Which solvable potential comes closest to a double Gaussian well?

In the continuum in three dimensions, H = −∇² + V(r) (ħ = 1, mass ½), with V(r) = −15e^(−r²) + 20e^(−4r²). With n radial nodes, bound the levels (n = 0, ℓ = 0) and (n = 0, ℓ = 1) by pointwise comparison with solvable potentials. Errors, in brackets, are relative to the binding energy.

Bounds are rounded outwards (lower ones down, upper ones up). Errors and the gap come from the printed numbers.

Let U be V plus the centrifugal term. If U − W ≥ c everywhere, min–max puts each level above c plus W's level, and U − W ≤ c puts it below. Each c is proved in interval arithmetic, for rounded parameters. Only some of the forms tried are listed. On each side the last is the best, leaving aside any that barely improves on a simpler one. Errors are measured from the middle of the node count's interval.

For n = 0, ℓ = 0, U = −15e^(−r²) + 20e^(−4r²), and a validated node count gives −2.151 < E < −2.150.
- The Morse form, W = α²b²(e^(−2α(r − s)) − 2e^(−α(r − s))), has the level −α²(b − n − ½)² if b > n + ½, on the whole line, which only lowers it. With α = 1.4, s = 0.6 and b = 1.86: W = 6.780816[e^(−2.8(r − 0.6)) − 2e^(−1.4(r − 0.6))] and U − W ≥ 0, tightest at r ≈ 0, 0.82 and ∞. Adding −(1.4·1.36)² ≈ −3.625 gives E ≥ −3.63 (69%).
- The pseudoharmonic form, W = s(s − 1)/r² + b²r², has the level b(4n + 2s + 1). With s = 1.72 and b = 2.03: W = 1.2384/r² + 4.1209r² and U − W ≤ −10.277, tightest at r ≈ 0.47 and 1.2. Adding 2.03·4.44 ≈ 9.013 gives E ≤ −1.26 (41%).
- The Kratzer form, W = s(s − 1)/r² − b/r, has the level −b²/(2n + 2s)². With s = 3.42 and b = 23.5: W = 8.2764/r² − 23.5/r and U − W ≤ 10.46, tightest at r ≈ 0.62 and 1.4. Adding −(23.5/6.84)² ≈ −11.804 gives E ≤ −1.34 (38%).
- The Pöschl–Teller form, W = α²s(s − 1)/sinh²(αr) − α²b(b + 1) sech²(αr), has the level −α²(b − s − 2n)² if b > s + 2n. With α = 0.93, s = 2.17 and b = 4.21: W = 2.19589461/sinh²(0.93r) − 18.97080309 sech²(0.93r) and U − W ≤ 2.016, tightest at r ≈ 0.60 and 1.3. Adding −(0.93·2.04)² ≈ −3.599 gives E ≤ −1.58 (27%).
The gap is 95%. This is how far the two best curves lie from U:
r | 0.34 | 0.63 | 1 | 1.5 | 2.2
probability inside r | 2% | 15% | 49% | 84% | 98%
Morse, below | 4.71 | 0.77 | 0.38 | 1.72 | 1.25
Pöschl–Teller, above | 6.83 | 0.02 | 0.24 | 0.07 | 1.06

For n = 0, ℓ = 1, U = −15e^(−r²) + 20e^(−4r²) + 2/r², and a validated node count gives −0.02858 < E < −0.02857.
- The search found no useful lower bound of this kind.
- Pseudoharmonic, with s = 68.1 and b = 0.00525: W = 4569.51/r² + 0.0000275625r² and U − W ≤ −0.70962, tightest at r ≈ 110. Adding 0.00525·137.2 ≈ 0.72030 gives E ≤ 0.0107 (137%).